Charge transfer with three strictly correlated electrons on 8 sites of a simple cubic lattice

A finite lattice model has three electrons, at most one per site. The sites are A (1,0,0), B (0,1,0), C (1,1,1), D (3,0,0), E (4,0,0), F (3,1,0), G (4,1,0), H (4,1,1). The screened pair energy 120 exp(−r/2)/r is rounded to w = 73, 42, 29, 22, 18, 14, 9, 8, 7, 4, 4 at squared distances r² = 1, 2, 3, 4, 5, 6, 9, 10, 11, 16, 17. For 0 ≤ x ≤ 0.9 the mean occupations are ρ = A 0.1 + x, B 0.15, C 0.15, D 0.5, E 1 − x, F 0.3, G 0.5, H 0.3. A plan is a mixture of configurations (lists of occupied sites) with these means, and V(x) is the least mean repulsion of any plan.

The pair energies are
   B  C  D  E  F  G  H
A 42 42 22  9 18  8  7
B    42  8  4  9  4  4
C       14  7 18  8  9
D          73 73 42 29
E             42 73 42
F                73 42
G                   73

Lower bounds. For a potential u on the sites, let c be the least of repulsion minus summed u over the 56 configurations. Averaging over a plan gives V(x) ≥ c + Σ u_i ρ_i(x), a line of slope u_A − u_E. Each u below is optimal at the stated x, and a configuration that attains c is in brackets.
1. At x = 0, u = (14, 0, 12, 112, 136, 94, 115, 71) has c = 69 − 244 = −175 (AEF) and Σuρ = 302.2 − 122x, so V ≥ 127.2 − 122x.
2. At x = 0.9, u = (20, 2, 6, 20, 2, 29, 14, 0) has c = 69 − 51 = 18 (ABF) and Σuρ = 30.9 + 18x, so V ≥ 48.9 + 18x.
3. Lines 1 and 2 cross at x ≈ 0.56, where u = (18, 0, 10, 75, 77, 86, 91, 75) has c = 72 − 184 = −112 (ADG) and Σuρ = 211.6 − 59x, so V ≥ 99.6 − 59x.
4. Lines 1 and 3 cross at x ≈ 0.44, where u = (18, 0, 10, 104, 122, 86, 107, 75) has c = 72 − 229 = −157 (ADG) and Σuρ = 279.1 − 104x, so V ≥ 122.1 − 104x.
5. Lines 2 and 3 cross at x ≈ 0.66, where u = (18, 0, 10, 24, 24, 33, 36, 22) has c = 58 − 64 = −6 (ACG) and Σuρ = 73.8 − 6x, so V ≥ 67.8 − 6x.
6. Lines 1 and 4 cross at x ≈ 0.28, where u = (14, 0, 10, 112, 134, 94, 115, 71) has c = 69 − 242 = −173 (AEF) and Σuρ = 299.9 − 120x, so V ≥ 126.9 − 120x.
7. Lines 2 and 5 cross at x ≈ 0.79, where u = (18, 0, 4, 18, 18, 27, 30, 16) has c = 54 − 48 = 6 (ABG) and Σuρ = 57.3, so V ≥ 63.3.

Upper bounds. At both ends, and wherever the highest line changes, a plan attains it:
x = 0: 0.3 DEG + 0.2 DEH + 0.15 BEF + 0.1 AEG + 0.1 CEG + 0.1 EFH + 0.05 CEF costs 0.3·188 + 0.2·144 + 0.15·55 + 0.1·90 + 0.1·88 + 0.1·126 + 0.05·67 = 127.2.
Lines 1 and 6, x = 0.3/2 = 0.15: 0.2 AEG + 0.2 DEH + 0.15 BEF + 0.15 CDG + 0.15 DEG + 0.1 EFH + 0.05 AEF costs 0.2·90 + 0.2·144 + 0.15·55 + 0.15·64 + 0.15·188 + 0.1·126 + 0.05·69 = 108.9.
Lines 6 and 4, x = 4.8/16 = 0.3: 0.2 AEF + 0.2 AEG + 0.2 DEH + 0.15 BDG + 0.15 CDG + 0.1 EFH costs 0.2·69 + 0.2·90 + 0.2·144 + 0.15·54 + 0.15·64 + 0.1·126 = 90.9.
Lines 4 and 3, x = 22.5/45 = 0.5: 0.2 ADG + 0.2 AEF + 0.2 AEH + 0.15 BDG + 0.15 CDG + 0.1 EFH costs 0.2·72 + 0.2·69 + 0.2·58 + 0.15·54 + 0.15·64 + 0.1·126 = 70.1.
Lines 3 and 5, x = 31.8/53 = 0.6: 0.2 ADG + 0.2 AEF + 0.2 AEH + 0.15 BDG + 0.15 CDG + 0.1 AFH costs 0.2·72 + 0.2·69 + 0.2·58 + 0.15·54 + 0.15·64 + 0.1·67 = 64.2.
Lines 5 and 7, x = 4.5/6 = 0.75: 0.2 ADG + 0.2 AEF + 0.15 ACG + 0.15 ADH + 0.15 BDG + 0.1 AFH + 0.05 AEH costs 0.2·72 + 0.2·69 + 0.15·58 + 0.15·58 + 0.15·54 + 0.1·67 + 0.05·58 = 63.3.
Lines 7 and 2, x = 14.4/18 = 0.8: 0.2 ADG + 0.2 ADH + 0.2 AEF + 0.15 ACG + 0.1 AFH + 0.1 BDG + 0.05 ABG costs 0.2·72 + 0.2·58 + 0.2·69 + 0.15·58 + 0.1·67 + 0.1·54 + 0.05·54 = 63.3.
x = 0.9: 0.3 ADG + 0.2 ADH + 0.15 ACG + 0.1 ABF + 0.1 AEF + 0.1 AFH + 0.05 ABG costs 0.3·72 + 0.2·58 + 0.15·58 + 0.1·69 + 0.1·69 + 0.1·67 + 0.05·54 = 65.1.
Mixing neighbouring plans attains it in between, so V is exact throughout. Its greatest sag below its end-to-end chord is 22.6, and relative to that the largest gap was 34% with 2 lines, 14% with 3 or 4, 1.2% with 5 and 1.0% with 6.

At a kink two potentials are optimal, so their difference stops a combination of counts n from fluctuating:
x | slope | in every optimal plan
0.15 | −122 → −120 | n(CE) = 1
0.3 | −120 → −104 | 3n(AH) + 2n(BC) − n(E) = 2, and also n(BCE) = 1
0.5 | −104 → −59 | 45n(E) + 29n(D) + 16n(G) = 45, and also n(DE) = 1
0.6 | −59 → −6 | 53n(ABC) + 2n(D) − 2n(G) = 53, and also n(ABC) = 1
0.75 | −6 → 0 | n(AB) = 1
0.8 | 0 → 18 | n(EGH) = 1
For any bias b between −59 and −6, V(x) − bx is least at x = 0.6.